The order of the low levels of H₈⁶⁺ (cube, R = 3 bohr)

Two electrons move in the continuum around fixed nuclei: H(1), H(2), H(3) and H(4) go round the base of a cube of edge R, and H(5), H(6), H(7) and H(8) lie above them in that order, where R = 3. In atomic units Ĥ = h₁ + h₂ + 1/r₁₂, with h = −∇²/2 − 1/r_H(1) − 1/r_H(2) − 1/r_H(3) − 1/r_H(4) − 1/r_H(5) − 1/r_H(6) − 1/r_H(7) − 1/r_H(8). Energies omit the nuclear repulsion, 12·1/3 + 12·1/4.243 + 4·1/5.196 ≈ 7.598. The point group is Oh, with H(1) at (1.50, −1.50, 1.50) and the others placed by symmetry. Levels are numbered 1¹A₁g, 2¹A₁g, … in each sector. How much of their order can be proved?

Bounds are rounded outwards (lower ones down, upper ones up). Gaps come from the printed numbers.

The states of h below −1.47 are counted by the eigenvalues above 1 of its Birman–Schwinger kernel. Expanding that in 1120 Sturmians, with a bound on the rest, shows that eigenvalue number 21 is at most 0.996, so there are only 20: 2×a₁g + 3×t₁u + t₂g + a₂u + eg + t₂u. Gaussian orbitals |i⟩ approximate those, and a₁g + t₁u more allow for correlation. Bounds on their residuals prove h ≥ Σ eᵢ|i⟩⟨i| − 1.47(1 − P), where P projects on all 24. These are the main ones used below, with their radius about the centre of charge and their e:

orbital | √⟨r²⟩ | e
1a₁g | 2.18 | −2.7838
1t₁u | 2.56 | −2.4898
1t₂g | 2.82 | −2.2314
1a₂u | 2.98 | −2.0071
2a₁g | 2.8 | −1.9579
1eg | 3.0 | −1.8666

Without repulsion a configuration has its bare energy, the sum of its e. A state with an electron outside P is only known to lie above −2.7838 − 1.47 = −4.2538, a ceiling on every bound from these orbitals. Bazley's projection restores part of the repulsion: by Cauchy–Schwarz, 1/r₁₂ is at least the operator that is (Q r₁₂ Q)⁻¹ on a set Q of configurations and 0 elsewhere, so that replacement lowers every level. Here Q holds all 576 products, and the true Ĥ in the same space gives upper bounds (48 s). Each gap is relative to the level's distance below the one-electron ion at −2.784.

level | leading configuration (uncertified) | its bare energy | lower | upper | gap
1¹A₁g | (1a₁g)² 93% | −2.7838 − 2.7838 = −5.5676 | −5.190 | −5.182 | 0.33%
1³T₁u | 1a₁g 1t₁u 98% | −2.7838 − 2.4898 = −5.2736 | −4.984 | −4.978 | 0.27%
1¹T₁u | 1a₁g 1t₁u 91% | −2.7838 − 2.4898 = −5.2736 | −4.871 | −4.854 | 0.82%
1¹T₂g | 1a₁g 1t₂g 55% | −2.7838 − 2.2314 = −5.0152 | −4.757 | −4.750 | 0.36%
1³T₂g | 1a₁g 1t₂g 98% | −2.7838 − 2.2314 = −5.0152 | −4.711 | −4.697 | 0.73%
1³T₁g | (1t₁u)² 98% | −2.4898 − 2.4898 = −4.9796 | −4.677 | −4.669 | 0.42%
1¹Eg | (1t₁u)² 94% | −2.4898 − 2.4898 = −4.9796 | −4.676 | −4.668 | 0.42%
2¹A₁g | (1t₁u)² 83% | −2.4898 − 2.4898 = −4.9796 | −4.592 | −4.569 | 1.3%
2¹T₂g | (1t₁u)² 50% | −2.4898 − 2.4898 = −4.9796 | −4.549 | −4.509 | 2.3%
1³A₂u | 1t₁u 1t₂g 52% | −2.4898 − 2.2314 = −4.7212 | −4.537 | −4.527 | 0.57%
1¹A₂u | 1a₁g 1a₂u 79% | −2.7838 − 2.0071 = −4.7909 | −4.524 | −4.509 | 0.87%
1¹Eu | 1t₁u 1t₂g over 99% | −2.4898 − 2.2314 = −4.7212 | −4.471 | −4.463 | 0.48%
1³T₂u | 1t₁u 1t₂g 98% | −2.4898 − 2.2314 = −4.7212 | −4.470 | −4.462 | 0.48%
2³T₁u | 1t₁u 1t₂g 96% | −2.4898 − 2.2314 = −4.7212 | −4.451 | −4.440 | 0.66%
2³A₂u | 1a₁g 1a₂u 52% | −2.7838 − 2.0071 = −4.7909 | −4.435 | −4.410 | 1.5%
1³A₁g | 1a₁g 2a₁g 98% | −2.7838 − 1.9579 = −4.7417 | −4.430 | −4.415 | 0.92%
1³Eu | 1t₁u 1t₂g 99% | −2.4898 − 2.2314 = −4.7212 | −4.399 | −4.379 | 1.3%
1¹T₂u | 1t₁u 1t₂g 94% | −2.4898 − 2.2314 = −4.7212 | −4.398 | −4.378 | 1.3%
3¹A₁g | 1a₁g 2a₁g 90% | −2.7838 − 1.9579 = −4.7417 | −4.362 | −4.325 | 2.4%
1³Eg | 1a₁g 1eg 98% | −2.7838 − 1.8666 = −4.6504 | −4.356 | −4.337 | 1.2%
2¹Eg | 1a₁g 1eg 87% | −2.7838 − 1.8666 = −4.6504 | −4.329 | −4.298 | 2.0%
2¹T₁u | 1t₁u 1t₂g 74% | −2.4898 − 2.2314 = −4.7212 | −4.319 | −4.276 | 2.9%

The same calculation puts every other level at −4.259 or above, so exactly 4·1 + 3·2 + 8·3 + 2·6 + 5·9 = 91 states lie lower, counting each level's spin and spatial degeneracy. The proved order is 1¹A₁g < 1³T₁u < 1¹T₁u < 1¹T₂g < 1³T₂g < {1³T₁g, 1¹Eg} < 2¹A₁g < {2¹T₂g, 1³A₂u, 1¹A₂u} < {1¹Eu, 1³T₂u} < 2³T₁u < {2³A₂u, 1³A₁g} < {1³Eu, 1¹T₂u} < {3¹A₁g, 1³Eg, 2¹Eg, 2¹T₁u}, with chains of overlapping enclosures in braces. Within braces, 1³A₂u lies below 1¹A₂u; 3¹A₁g lies below 2¹T₁u; 1³Eg lies below 2¹Eg and 2¹T₁u. Repulsion puts 1³Eg below 2¹T₁u, although 1a₁g 1eg starts 0.0708 above 1t₁u 1t₂g.

Separate Temple–Lehmann bounds with correlated Gaussians narrow 1¹A₁g to [−5.184308, −5.183863], 1³T₁u to [−4.979764, −4.979521], 1¹T₁u to [−4.858963, −4.858556], 1¹T₂g to [−4.7540, −4.7519] and 2¹T₂g to [−4.5281, −4.5230].

Where one configuration makes up at least half of both a triplet and a singlet of the same symmetry, the best of these enclosures test Hund's rule. The means are those of the pure configuration in each spin:

configuration | levels | ⟨r₁₂⟩ | ⟨1/r₁₂⟩ | singlet − triplet | lower level
1a₁g 1t₁u | 1³T₁u, 1¹T₁u | 3.64, 2.65 | 0.307, 0.483 | [0.120558, 0.121208] | triplet
1a₁g 1t₂g | 1³T₂g, 1¹T₂g | 3.41, 3.28 | 0.328, 0.407 | [−0.0570, −0.0409] | singlet
1t₁u 1t₂g | 1³T₂u, 1¹T₂u | 4.09, 3.17 | 0.265, 0.370 | [0.064, 0.092] | triplet
1t₁u 1t₂g | 2³T₁u, 2¹T₁u | 4.01, 2.97 | 0.289, 0.511 | [0.121, 0.175] | triplet
1a₁g 1a₂u | 2³A₂u, 1¹A₂u | 3.49, 3.45 | 0.327, 0.378 | [−0.114, −0.074] | singlet
1a₁g 2a₁g | 1³A₁g, 3¹A₁g | 3.36, 3.14 | 0.340, 0.461 | [0.053, 0.105] | triplet
1t₁u 1t₂g | 1³Eu, 1¹Eu | 3.20, 4.11 | 0.348, 0.260 | [−0.092, −0.064] | singlet
1a₁g 1eg | 1³Eg, 2¹Eg | 3.52, 3.44 | 0.324, 0.373 | [0.008, 0.058] | triplet